The mixture A₄B₂C₂ in a three-dimensional trap, with Gaussian forces

Four bosons A of mass 1, two bosons B of mass 3 and two bosons C of mass 3 move in ℝ³, each with p²/2m + ½mx² (ħ = ω = 1). A pair at distance r has V = 0 for AA, V = 0.8 exp(−r²/2.25) for AB, V = 0.8 exp(−r²/2.25) for AC, V = −0.2 exp(−r²/2.25) for BB, V = −0.6 exp(−r²/2.25) for BC and V = −0.4 exp(−r²/2.25) for CC. E is the ground-state energy.

Bounds, including those on the pairs' levels, are rounded outwards (lower ones down, upper ones up). The gap and percentages come from the printed numbers.

The total mass is 4 + 6 + 6 = 16. Post's identity makes H − 3/2 a sum of pair terms ½wp² + ½kr² + V, with k = mm′/16 and w = (m + m′)²/(16mm′). Bazley's projection certifies their levels.
pair | number | k | w | √(wk) | first order | level ≥
AA | 6 | 1/16 | 1/4 | 0.1250 | 0.1875 + 0 | 0.1875
AB | 8 | 3/16 | 1/3 | 0.2500 | 0.3750 + 0.3980 | 0.6945
AC | 8 | 3/16 | 1/3 | 0.2500 | 0.3750 + 0.3980 | 0.6945
BB | 1 | 9/16 | 1/4 | 0.3750 | 0.5625 − 0.1355 | 0.4250
BC | 4 | 9/16 | 1/4 | 0.3750 | 0.5625 − 0.4065 | 0.1401
CC | 1 | 9/16 | 1/4 | 0.3750 | 0.5625 − 0.2710 | 0.2841
So E ≥ 1.5 + 6 × 0.1875 + 8 × 0.6945 + 8 × 0.6945 + 0.4250 + 4 × 0.1401 + 0.2841 = 15.0065.

The internal kinetic energy of A₄, B₂ and C₂ can be reshared, since any normalized mix of pᵢ − P/N, pⱼ − P′/N′ and two species' relative momentum is conjugate to r, with P and P′ their total momenta. A share s from N bosons of total mass M gives like pairs w = 4s/M, and n unlike pairs √w = Σ√(s(N − 1)²/Mn) + √((M + M′)²/16MM′n). A gives 0.495 (was 1/4) to AA, 0.253 (was 3/8) to AB and 0.252 (was 3/8) to AC; B gives 0.078 (was 1/4) to AB, 0.4 (was 3/8) to BB and 0.522 (was 3/8) to BC; C gives 0.073 (was 1/4) to AC, 0.494 (was 3/8) to BC and 0.433 (was 3/8) to CC (0.56 s to optimize).
pair | w, rounded down | √(wk) | first order | level ≥
AA | 0.495 × 1 ≥ 0.49500 | 0.17589 | 0.2638 + 0 | 0.2638
AB | [√(0.253 × 9/32) + √(0.078 × 1/48) + √(25/768)]² ≥ 0.23764 | 0.21109 | 0.3166 + 0.4353 | 0.6593
AC | [√(0.252 × 9/32) + √(0.073 × 1/48) + √(25/768)]² ≥ 0.23584 | 0.21029 | 0.3154 + 0.4361 | 0.6586
BB | 0.4 × 2/3 ≥ 0.26666 | 0.38729 | 0.5809 − 0.1340 | 0.4450
BC | [√(0.522 × 1/24) + √(0.494 × 1/24) + √(1/16)]² ≥ 0.29262 | 0.4057 | 0.6086 − 0.3954 | 0.1973
CC | 0.433 × 2/3 ≥ 0.28866 | 0.40295 | 0.6044 − 0.2642 | 0.3329
Now E ≥ 1.5 + 6 × 0.2638 + 8 × 0.6593 + 8 × 0.6586 + 0.4450 + 4 × 0.1973 + 0.3329 = 15.1931.

From above take exp(−½Σar²), with a = 0.072 for AA, 0.093 for AB, 0.093 for AC, 0.64 for BB, 0.73 for BC and 0.68 for CC. A pair has ⟨r²⟩ = (3/2)R and ⟨exp(−r²/2.25)⟩ = (1 + R/2.25)^(−3/2), where R is its resistance in a network of conductances a. Modes within A have stiffness 4 × 0.072 + 2 × 0.093 + 2 × 0.093 = 0.66, within B have stiffness 4 × 0.093 + 2 × 0.64 + 2 × 0.73 = 3.112 and within C have stiffness 4 × 0.093 + 2 × 0.73 + 2 × 0.68 = 3.192. Energies are rounded up.
pair | R | (3/4)a(1/m + 1/m′) | (3/4)kR | ⟨V⟩ | all such pairs
AA | 2/0.66 ≈ 3.030 | 0.1080 | 0.1421 | 0 | 1.5006
AB | (3/4)/0.66 + (1/2)/3.112 + 1/1.337 ≈ 2.045 | 0.0930 | 0.2876 | 0.3034 | 5.4720
AC | (3/4)/0.66 + (1/2)/3.192 + 1/1.337 ≈ 2.041 | 0.0930 | 0.2871 | 0.3038 | 5.4712
BB | 2/3.112 ≈ 0.64267 | 0.3200 | 0.2712 | −0.1372 | 0.4540
BC | (1/2)/3.112 + (1/2)/3.192 + 1/3.292 ≈ 0.6211 | 0.3650 | 0.2621 | −0.4162 | 0.8436
CC | 2/3.192 ≈ 0.6266 | 0.3400 | 0.2644 | −0.2767 | 0.3277
With the centre of mass, E ≤ 15.5691.

So 15.1931 ≤ E ≤ 15.5691. The gap 0.3760 is 5.4% of the trial state's Σ|⟨V⟩| = 6.94, and resharing closed 33% of Post's. Gaussians of the unrounded widths overshoot the reshared levels by totals of 0.0049 for AA, 0.1508 for AB, 0.1517 for AC, 0.0002 for BB, 0.0079 for BC and 0.0003 for CC, leaving 0.0602 for the trial state's extra kinetic energy and rounding. Repulsion wins, as E is above the free 12.

Changing only AB gives:
V for AB | A's share to AB | Post | reshared | upper
−0.8 exp(−r²/2.25) | 0.717 | 8.781 | 9.257 | 9.786
0.4 exp(−r²/2.25) | 0.354 | 13.888 | 14.035 | 14.299
1.6 exp(−r²/2.25) | 0.274 | 16.465 | 16.647 | 17.790